Bounds along a uniform stretch of CLi⁷⁺

Two electrons move in the continuum around fixed nuclei: C and Li are a distance R apart. In atomic units Ĥ = h₁ + h₂ + 1/r₁₂ + 18/R, with h = −∇²/2 − 6/r_C − 3/r_Li, and the last term of Ĥ is the Coulomb energy among the centres. A third electron is also added, with its own h and repulsions. The point group is C∞v, of whose rotations about the z axis only multiples of 45° are used to sort the states. Enclose the lowest singlet, triplet, doublet and quartet at R = 0.4, 0.6 and 1.5, and the two-electron levels between those sizes.

Bounds are rounded outwards (lower ones down, upper ones up), with a²L rounded down and the tangents' coefficients up. Gaps come from the printed numbers.

Certified lower bounds on the lowest few levels of h are:

R | 1σ | 2σ | 1π | 3σ
0.4 | −25.854 | −12.357 | −9.007 | −7.890
0.6 | −23.162 | −12.331 | −8.307 | −7.248
1.5 | −20.014 | −8.754 | −6.434 | −6.429

The electrons' repulsion is positive, so filling those levels gives a lower bound, called bare. Bazley's bound restores part of the repulsion, by the Cauchy–Schwarz inequality 1/r₁₂ ≥ (Q r₁₂ Q)⁻¹ on a set Q of orbital pairs. Correlated Gaussians give the upper bound. If that lies below Bazley's bound ρ on the next level of the same symmetry (or a later one, if several are treated together), their residual, weighted by the inverse kinetic energy, gives a third lower bound (Temple and Lehmann). The lowest singlet has no node and so is totally symmetric, while for other spins the lower bounds are taken over every symmetry and Gaussians are tried in the likeliest. The leading configurations' weights are uncertified. These first tables omit the Coulomb energy among the centres, and give in brackets the gap to the upper bound as a share of the trial function's mean electron repulsion W.

R | lowest singlet found | W | bare | Bazley | ρ | best enclosure
0.4 | ¹Σ⁺ (1σ)² 99% | 3.473 | −51.708 | −48.382 (8.4%) | −35.82 | [−48.0898143, −48.0897984] (0.00046%)
0.6 | ¹Σ⁺ (1σ)² 99% | 3.357 | −46.324 | −43.035 (7.1%) | −33.54 | [−42.7970625, −42.7970461] (0.00049%)
1.5 | ¹Σ⁺ (1σ)² 99% | 3.436 | −40.028 | −36.788 (11%) | −27.978 | [−36.4150398, −36.4150257] (0.00041%)

R | lowest triplet found | W | bare | Bazley | ρ | best enclosure
0.4 | ³Σ⁺ 1σ 2σ over 99% | 1.799 | −38.211 | −36.404 (1.9%) | −32.47 | [−36.370625, −36.370299] (0.018%)
0.6 | ³Σ⁺ 1σ 2σ over 99% | 1.539 | −35.493 | −33.941 (1.3%) | −29.171 | [−33.920904, −33.920754] (0.0097%)
1.5 | ³Σ⁺ 1σ 2σ 99% | 0.751 | −28.768 | −27.996 (2.3%) | −25.308 | [−27.978612, −27.978476] (0.018%)

R | lowest doublet found | W | bare | Bazley | ρ | best enclosure
0.4 | ²Σ⁺ | 7.182 | −64.065 | −56.917 (5.6%) | −53.72 | [−56.5533, −56.5145] (0.54%)
0.6 | ²Σ⁺ | 6.547 | −58.655 | −52.113 (4.7%) | −47.84 | [−51.8202, −51.8072] (0.20%)
1.5 | ²Σ⁺ | 4.882 | −48.782 | −44.029 (7.8%) | −40.97 | [−43.65034, −43.64643] (0.080%)

R | lowest quartet found | W | bare | Bazley | ρ | best enclosure
0.4 | ⁴Π | 4.534 | −47.218 | −42.551 (2.1%) | −39.25 | [−42.4939, −42.4543] (0.87%)
0.6 | ⁴Π | 4.048 | −43.800 | −39.610 (1.3%) | −36.82 | [−39.5936, −39.5582] (0.87%)
1.5 | ⁴Π | 2.616 | −35.202 | −32.486 (2.2%) | −30.86 | [−32.481, −32.4290] (2.0%)

R | triplet − singlet with Bazley's bounds | with the best
0.4 | [11.6857984, 12.011701] | [11.7191734, 11.7195153]
0.6 | [8.8560461, 9.114246] | [8.8761421, 8.8763085]
1.5 | [8.4190257, 8.809524] | [8.4364137, 8.4365638]

Scaling lengths by R turns R²Ĥ into a kinetic energy plus R times a fixed potential, so for the total energy R²E is concave. At each size a, adding the centres' unrounded energy gives totals L ≤ E ≤ U. Chords of a²L bound R²E from below, and the trial function, of kinetic energy T, gives the tangent a²T + a(U − T)R from above. U is raised by 0.0001, which covers the rounding of T for R ≥ a/2.

a | singlet [L, U] | T | a²L | tangent | halfway to the next size
0.4 | [−3.0899, −3.0896] | 33.3534 | −0.4944 | 5.3366 − 14.5772R | E(0.5) ∈ [−10.3, −7.8]
0.6 | [−12.7971, −12.7969] | 31.7273 | −4.6070 | 11.4219 − 26.7145R | E(1.05) ∈ [−28, −15]
1.5 | [−24.4151, −24.4149] | 32.3773 | −54.9340 | 72.8490 − 85.1883R | —

a | triplet [L, U] | T | a²L | tangent | halfway to the next size
0.4 | [8.6293, 8.6299] | 30.5499 | 1.3806 | 4.8880 − 8.7680R | E(0.5) ∈ [−0.1, 2.0]
0.6 | [−3.9210, −3.9206] | 27.5362 | −1.4116 | 9.9131 − 18.8740R | E(1.05) ∈ [−17.0, −9.1]
1.5 | [−15.9787, −15.9783] | 22.4167 | −35.9521 | 50.4376 − 57.5925R | —